Heat-bath dynamics of a solid-on-solid interface between two walls

Each site of an infinite chain has a height from 0 to 4. A configuration's weight has a factor 1/2 for each step of size 1, 1/4 for each step of size 2, 1/8 for each step of size 3, 1/16 for each step of size 4 and 2 for each site of height 0. At rate 1 each site is redrawn given all the others. Bound the generator's gap Δ in equilibrium.

All bounds are rounded outwards (lower ones down, upper ones up). The percentage width comes from the printed bounds, as does the factor after “at least”, which is rounded down.

Minus the generator is H = Σhᵢ, with projectors hᵢ = 1 − (conditional average over site i). In each context, with a dot for that site, the odds of 0:1:2:3:4 are
512:64:16:4:1 in 0·0
128:64:16:4:1 in 0·1 1·0
32:16:16:4:1 in 0·2 2·0
8:4:4:4:1 in 0·3 3·0
2:1:1:1:1 in 0·4 4·0
32:64:16:4:1 in 1·1
8:16:16:4:1 in 1·2 2·1
2:4:4:4:1 in 1·3 3·1
1:2:2:2:2 in 1·4 4·1
2:4:16:4:1 in 2·2
1:2:8:8:2 in 2·3 3·2
1:2:8:8:8 in 2·4 4·2
1:2:8:32:8 in 3·3
1:2:8:32:32 in 3·4 4·3
1:2:8:32:128 in 4·4

Path coupling gives Δ ≥ κ if a one-site difference between two copies always heals faster, by κ, than it spreads. The difference heals at rate 1, and spreads at the total variation by which it shifts a neighbour's law. When the site beyond is 0, 1, 2, 3, 4, that is:
difference | either side | worst total
0/1 | 10880/42387, 2720/8307, 296/1035, 26/105, 2/9 | 5440/8307
0/2 | 5408/13731, 1352/3195, 98/207, 3/7, 7/18 | 196/207
0/3 | 664/1393, 178/355, 89/161, 65/119, 13/25 | 178/161
0/4 | 313/597, 121/213, 121/207, 323/525, 103/171 | 646/525
1/2 | 336/1633, 56/195, 14/45, 9/35, 2/9 | 28/45
1/3 | 164/497, 82/195, 41/105, 23/51, 92/225 | 46/51
1/4 | 57/142, 19/39, 13/27, 13/25, 10/19 | 20/19
2/3 | 80/483, 2/9, 55/189, 110/357, 176/675 | 220/357
2/4 | 6/23, 1/3, 11/27, 66/175, 232/513 | 464/513
3/4 | 5/42, 7/45, 38/189, 344/1275, 1376/4275 | 2752/4275
So κ = 1 − 646/525 = −121/525, which fails.

H² is H plus anticommutators, and only nearby ones can be negative. They obey {hᵢ,hⱼ} ≥ −c(hᵢ + hⱼ), with c the largest canonical correlation below 1 between the two sites, given the rest. The leading cases, one for each nonzero value:
context | joint weights | c²
1··1 | [[128,64,16,4,1], [64,128,32,8,2], [16,32,32,8,2], [4,8,8,8,2], [1,2,2,2,2]] | 0.196
1··2 | [[128,64,64,16,4], [64,128,128,32,8], [16,32,128,32,8], [4,8,32,32,8], [1,2,8,8,8]] | 0.213
1··3 | [[128,64,64,64,16], [64,128,128,128,32], [16,32,128,128,32], [4,8,32,128,32], [1,2,8,32,32]] | 0.219
1··4 | [[128,64,64,64,64], [64,128,128,128,128], [16,32,128,128,128], [4,8,32,128,128], [1,2,8,32,128]] | 0.217
2··2 | [[32,16,16,4,1], [16,32,32,8,2], [16,32,128,32,8], [4,8,32,32,8], [1,2,8,8,8]] | 0.227
2··3 | [[32,16,16,16,4], [16,32,32,32,8], [16,32,128,128,32], [4,8,32,128,32], [1,2,8,32,32]] | 0.228
2··4 | [[32,16,16,16,16], [16,32,32,32,32], [16,32,128,128,128], [4,8,32,128,128], [1,2,8,32,128]] | 0.223
3··3 | [[8,4,4,4,1], [4,8,8,8,2], [4,8,32,32,8], [4,8,32,128,32], [1,2,8,32,32]] | 0.230
3··4 | [[8,4,4,4,4], [4,8,8,8,8], [4,8,32,32,32], [4,8,32,128,128], [1,2,8,32,128]] | 0.224
4··4 | [[2,1,1,1,1], [1,2,2,2,2], [1,2,8,8,8], [1,2,8,32,32], [1,2,8,32,128]] | 0.229
So c ≤ 0.48: H² ≥ (1 − 2c)H gives Δ ≥ 0.04.

The transfer matrix on 0, 1, 2, 3, 4 is [[32,8,4,2,1], [16,16,8,4,2], [8,8,16,8,4], [4,4,8,16,8], [2,2,4,8,16]]/16. From 128x⁵ − 768x⁴ + 1593x³ − 1431x² + 567x − 81 = 0 its top eigenvalue is 2.754, with left vector (1, 0.4553, 0.3902, 0.3077, 0.2114) and right (1, 0.9106, 0.7805, 0.6154, 0.4229). Unrounded, these give P(0) = 0.5005, P(1) = 0.2075, P(2) = 0.1524, P(3) = 0.0948, P(4) = 0.0448.

Upper bounds. A test function Σₓe^(ikx)uₓ gives Δ ≤ f/S, its Dirichlet form over its variance, per site. Below, [w] is 1 where the string w occurs and 0 elsewhere. S is the Fourier sum of the covariances at all distances, and both come from unrounded values. The best few distinct bounds from each length of string, with k the best multiple of π/2 or π/3 for each u:
u | mean | covariance at distance 0, 1, … | k | S | f | Δ ≤
height | 0.976 | 1.43, 0.821, 0.470 | 0 | 5.28 | 0.723 | 0.137
[0] | 0.501 | 0.250, 0.113, 0.0573 | 0 | 0.732 | 0.161 | 0.220
[0] − [3] | 0.406 | 0.431, 0.205, 0.110 | 0 | 1.345 | 0.2625 | 0.196
[0] − [4] | 0.456 | 0.338, 0.162, 0.0871 | 0 | 1.063 | 0.2047 | 0.193
[00] | 0.364 | 0.231, 0.132, 0.0596 | 0 | 0.749 | 0.243 | 0.325
[44] | 0.0163 | 0.0160, 0.00564, 0.00188 | 0 | 0.03420 | 0.02007 | 0.587
Optimizing u on 2, 3, 4 sites (20, 100, 500 parameters, 1 s) gives Δ ≤ 0.136, 0.134, 0.134 at k = 0.

Lower bounds. Let εₘ be the least nonzero level of m consecutive terms with the worst fixed boundary. Terms more than 1 apart commute, so their products are ≥ 0, and ‖h‖ ≤ 1. Squaring the block and adding its translates, as Knabe did, then gives Δ ≥ (mεₘ − 1)/(m − 1). Gosset and Mozgunov's weights j(m + 1 − j) on the terms give (25/18)(ε₃ − 3/10) at m = 3. A semidefinite program also finds a γ for which H² − γH splits into positive m-term pieces and positive distant products, so Δ ≥ γ.
m | largest matrix | εₘ ≥ | that boundary | Knabe | Gosset–Mozgunov | unknowns in the program | γ | seconds
2 | 25 | 0.5207 | 3…3 | 0.0414 | 0.0414 | 250 | 0.0884 | 0.4
3 | 125 | 0.3335 | 4…4 | 0.000250 | 0.0465 | 7500 | 0.105 | 85

So 0.105 ≤ Δ ≤ 0.134, a width of 22% of the upper bound. The level ε₃ exceeds Δ by a factor of at least 2.4.